Three strictly correlated electrons in a dome-shaped cloud

In continuous three-dimensional space, three electrons have a density ρ ∝ √(1 − r²/4) for r < 2. Pairs at distance d repel with w = 1/d. V is the least mean repulsion of any plan, a joint distribution of the 3 positions with density ρ.

Bounds on V and on integrals are rounded outwards (lower ones down, upper ones up), and percentages come from the printed numbers. The tangent's constant term is rounded down.

For a closed-form bound, project each position stereographically to a unit vector X in four dimensions, with r = 1.6 on the equator. Then 1/d = cc′/|X − X′| for c² = 3.2/(2.56 + r²). By its tangent in |X − X′|² near 1.7², 1/|X − X′| is at least 0.6787 + 0.2035 X·X′. The pair sums are squares of Σc and ΣcX less self-terms, and a mean square is at least the squared mean. With ∫ρc ≥ 2.561, ∫ρc² ≤ 2.218 and |∫ρcX| ≥ 0.55, this gives V ≥ ½[0.6787(2.561² − 2.218) + 0.2035(0.55² − 2.218)] ≥ 1.27.

Upper bounds. The mean number N(r) within r is 1, 2 at r = 1.21, 1.59. Cut ρ into 1200 thin shells of equal weight, deal them into 400 equally likely configurations, optimize each one's angles and rotate it at random. Placing electrons at N(r) = t, 1 + t, 2 + t for 0 < t < 1 gives V ≤ 1.300659, the zigzag t, 2 − t, 2 + t gives 1.287590, and annealing the deal gives 1.281296 (2 s).

Lower bounds. Suppose w ≥ g = u(r) + u(r′) + Σ_{l≤L} K_l(r, r′) P_l(cos θ) at all radii and mutual angles θ, where each kernel K_l is positive semidefinite. Summed over all pairs and self-pairs, its term is a sum of squared multipole moments, which average at least those of ρ (zero for l > 0). So V ≥ 2∫ρu + ½∬ρρK₀ − ½Σ∫ρK_l(r, r). A semidefinite program finds g in 16 radial splines, and interval arithmetic checks it everywhere, lowering it slightly where needed. Gaps to the best plan are relative to its repulsion:
L | unknowns | V ≥ | gap | time | g at r = r′ = 1.4
0 | 136 | 1.125224 | 12% | 5 s | 0.357
1 | 272 | 1.281124 | 0.013% | 6 s | 0.483 + 0.141 cos θ
2 | 408 | no gain | 0.013% | 7 s | 0.484 + 0.143 cos θ
3 | 544 | 1.281130 | 0.013% | 7 s | 0.483 + 0.142 cos θ
Terms of g under 0.0005 in size are left out.

So 1.281130 ≤ V ≤ 1.281296. What follows is uncertified.

The bound's derivative approximates the Kantorovich potential v = δV/δρ; a trap −v would balance the repulsion. The last three columns are averages over the best plan, for an electron at r and for the count within r:
r | N(r) | ρ | v − v(1.9) | r² × outward force | distance to nearest neighbour | count's variance
0.69 | 0.20 | 0.14 | 0.390 | 0.15 | 2.1 | 0.16
1 | 0.59 | 0.13 | 0.289 | 0.34 | 2.1 | 0.24
1.2 | 0.97 | 0.12 | 0.221 | 0.49 | 2.1 | 0.11
1.3 | 1.21 | 0.12 | 0.187 | 0.57 | 2.2 | 0.16
1.4 | 1.46 | 0.11 | 0.154 | 0.65 | 2.2 | 0.32
1.5 | 1.74 | 0.10 | 0.122 | 0.72 | 2.2 | 0.50
1.6 | 2.03 | 0.091 | 0.0901 | 0.80 | 2.2 | 0.64
1.7 | 2.32 | 0.080 | 0.0593 | 0.88 | 2.2 | 0.61
1.9 | 2.85 | 0.047 | 0 | 1.03 | 2.2 | 0.27

How closely the rounded series for g follow w at r = r′ = 1.4 (rounded and not yet lowered, they can slightly exceed it):
θ | w | L = 1 | L = 2 | L = 3
15° | 2.736 | 0.619 | 0.622 | 0.620
30° | 1.380 | 0.605 | 0.608 | 0.606
45° | 0.933 | 0.583 | 0.585 | 0.583
60° | 0.714 | 0.554 | 0.556 | 0.554
75° | 0.587 | 0.519 | 0.521 | 0.520
90° | 0.505 | 0.483 | 0.484 | 0.483
105° | 0.450 | 0.447 | 0.447 | 0.446
120° | 0.412 | 0.413 | 0.413 | 0.412
150° | 0.370 | 0.361 | 0.360 | 0.360
180° | 0.357 | 0.342 | 0.341 | 0.341

Each program's dual is a relaxed pair distribution. In any plan 3 + 2⟨Σ_{i<j} P_l(cos θ)⟩ is a mean square, but these distributions need to keep it nonnegative only for l ≤ L:
l | L = 1 | L = 2 | L = 3 | plan
1 | 0.01 | 0.01 | 0.01 | 0.008
2 | 2.3 | 2.3 | 2.3 | 2.3
3 | 6 | 6 | 6 | 6
4 | 1.3 | 1.3 | 1.3 | 1.3
5 | 2.5 | 2.5 | 2.5 | 2.5
6 | 5 | 5 | 5 | 5

Some of the plan's configurations, as radii and angles from the outermost, with their repulsion before rounding:
1.9 at 0°, 1.9 at 122°, 0.55 at 119°: repulsion 1.22
1.7 at 0°, 1.6 at 117°, 0.79 at 121°: repulsion 1.27
1.7 at 0°, 1.4 at 116°, 0.95 at 119°: repulsion 1.29
1.5 at 0°, 1.4 at 117°, 1.1 at 120°: repulsion 1.31
1.4 at 0°, 1.4 at 118°, 1.2 at 121°: repulsion 1.32